Ground-state conditions on ⟨Z⟩ for the spin-1/2 anisotropic XY model in a field on the hyperhoneycomb lattice, J = (1, 0.2), η = 0.25, h = 0.8

Spins 1/2 with Pauli matrices X, Y, Z sit on the infinite hyperhoneycomb lattice (the three-coordinated net (10,3)-b). Its 3D cell has four sites (A1 to A4), and A2(0,1,0) is A2 shifted by (0,1,0) cells. Each cell's six bonds form two symmetry classes:
class 1, J₁ = 1: A1–A4, A2–A3 (making dimers)
class 2, J₂ = 0.2: A1–A2, A1–A2(0,1,0), A3–A4(0,0,−1), A3–A4(1,0,−1) (making chains)
H = Σ J (XᵢXⱼ + η YᵢYⱼ) − h Σ Zᵢ counts each bond once, with η = 0.25 and h = 0.8. Bound m, the mean of ⟨Z⟩ over the sites, from both sides, for every periodic state that has the least energy per site, e.

Bounds and ranges are rounded outwards (lower ends down, upper ends up). Widths and percentages come from the printed numbers.

Let x₁, x₂ be the means of ⟨XX⟩ over each class, y₁, y₂ those of ⟨YY⟩ over each class and m that of ⟨Z⟩ over the sites. Then e = 0.5 x₁ + 0.2 x₂ + 0.125 y₁ + 0.05 y₂ − 0.8 m. A ground state is stationary, ⟨[H, O]⟩ = 0 for any local O. It is also stable, ⟨P†[H, P]⟩ ≥ 0, as no local operator P can lower its energy (Bratteli–Kishimoto–Robinson). Both conditions are linear in the state, so they survive averaging over symmetries.

Call A1 site 0 and its neighbours A4, A2, A2(0,1,0) sites 1 to 3. Then
  [H, X₀]/2i = −0.8 Y₀ − 0.25 Z₀Y₁ − 0.05 Z₀Y₂ − 0.05 Z₀Y₃
  [H, Y₀]/2i = 0.8 X₀ + Z₀X₁ + 0.2 Z₀X₂ + 0.2 Z₀X₃
For P = aX₀ + ibY₀, stability reads a²(0.8 m − 0.25 y₁ − 0.1 y₂) + 2ab(−0.8) + b²(0.8 m − x₁ − 0.4 x₂) ≥ 0 for all real a and b. In particular a = ±b gives 1.6 m − 0.25 y₁ − 0.1 y₂ − x₁ − 0.4 x₂ − 1.6 ≥ 0 and 1.6 m − 0.25 y₁ − 0.1 y₂ − x₁ − 0.4 x₂ + 1.6 ≥ 0.
Stationarity of Y₀X₁, with equivalent strings merged and A3(0,0,1) as site 4, is
  0.75 m + 0.8 x₁ − 0.8 y₁ − 0.1 ⟨Y₀Z₁Y₄⟩ + 0.4 ⟨Z₀X₁X₂⟩ = 0.

Any state bounds e from above. These repeat a unit along the given cell vectors, perhaps with commuting or disjoint gates on top, so that interval arithmetic can evaluate them on the infinite lattice.
optimized unit | repeated by | e ≤
four unentangled spins | (1,0,0) (0,1,0) (0,0,1) | −0.9285
four spins with 6 commuting gates exp(−iθSᶻSᶻ), one a bond, in local axes | (1,0,0) (0,1,0) (0,0,1) | −0.9301
one 16-site cluster | (2,−1,0) (1,1,−1) (0,2,0) | −0.9301
one 16-site cluster joined by two 4-site, two 3-site and one 2-site gate | (1,3,−1) (1,0,0) (0,1,1) | −0.9302

The matrix ⟨P†Q⟩ over any list of operators is positive semidefinite in every state. A ground state averaged over symmetries keeps its energy, so entries can be equated under translations and 16 point operations, and many vanish or coincide by spin symmetries and time reversal. Optimizing over the remaining entries, or moments, is a semidefinite program, whose dual certificate is verified in interval arithmetic. The list is centred on A1, with 1 included, and reach is the sum of an operator's sites' distances from the centre, in bonds. This positivity uses X, Y, Z to reach 3 (66); H's own bond strings to reach 3 (18); other Pauli strings on bonds to reach 3 (63); products of spins two steps apart to reach 2 (81). Stability uses X, Y, Z to reach 3 (66); bond strings to reach 1 (27). The equations come from those short products O of two listed operators whose commutator needs no new moment. Each row minimizes and maximizes m, and also e where no trial energy is assumed.
row | constraints | moments | equations | m | width, of the possible 2 | e | seconds for m
1 | positivity, and e at most the unentangled state's | 941 | 0 | 0.539 to 0.716 | 8.9% | ≥ −0.9317 | 2
2 | positivity, and e at most the best trial state's | 941 | 0 | 0.567 to 0.687 | 6.0% | ≥ −0.9317 | 2
3 | positivity and stationarity, with no trial state | 941 | 60 | −0.872 to 0.872 | 87% | −0.9316 to 0.9316 | 2
4 | row 3, and stability for P on one site | 941 | 60 | 0.584 to 0.872 | 14% | −0.9316 to −0.8391 | 2
5 | row 3, and stability for sums of one-site operators | 1075 | 89 | 0.594 to 0.870 | 14% | −0.9316 to −0.8698 | 3
6 | row 5, with bond strings in those sums | 1321 | 137 | 0.608 to 0.865 | 13% | −0.9316 to −0.8946 | 6
7 | row 6 without stationarity | 1321 | 0 | 0.605 to 0.872 | 13% | −0.9317 to −0.8930 | 5
8 | row 6, and e at most the best trial state's | 1321 | 137 | 0.608 to 0.645 | 1.9% | ≥ −0.9316 | 5
9 | row 8 with longer lists | 3364 | 290 | 0.608 to 0.630 | 1.1% | ≥ −0.9310 | 52

Row 9 takes X, Y, Z to reach 4 (138); H's own bond strings to reach 5 (42); three-spin products to reach 2 (81) for positivity and X, Y, Z to reach 4 (138) for stability. The trial energy alone (row 2) leaves a window of 0.12, stability and stationarity alone (row 6) leave 0.257, and together (row 8) they leave 0.037. With no wavefunction at all, the conditions prove e ≤ −0.8946, which is weaker than even the unentangled state.

The rows' certificates aren't printed. Row 9 gives the best lower bound on e, and a trial state the best upper one. So −0.9310 ≤ e ≤ −0.9302. Diagonalizing 16 sites with periods (2,0,0) (1,0,−1) (0,2,0) gives an uncertified −0.9306.
The result is 0.608 ≤ m ≤ 0.630, from row 9. The unentangled state has 0.571, which is ruled out, and the best trial state has 0.608. Row 8 also bounds other symmetry-averaged means:
mean | proved range
x₁ | −0.660 to −0.634
x₂ | −0.630 to −0.583
y₁ | 0.084 to 0.138
XX on A1–A3 (2 steps apart) | 0.578 to 0.627
XX on A1–A1(0,1,0) (2 steps apart) | 0.557 to 0.626
XX on A1–A4(1,0,0) (3 steps apart) | −0.627 to −0.556

At other fields, row 6 needs no trial state to give:
h | m | e | width of e's range, relative to its lower end
0.2 | 0.006 to 0.121 | −0.7326 to −0.6282 | 14%
0.4 | 0.020 to 0.353 | −0.7663 to −0.6209 | 19%
0.6 | 0.369 to 0.779 | −0.8302 to −0.7156 | 14%
1 | 0.847 to 0.917 | −1.0822 to −1.0770 | 0.48%
1.2 | 0.938 to 0.944 | −1.2651 to −1.2643 | 0.063%
1.6 | 0.969 to 0.970 | −1.6480 to −1.6478 | 0.012%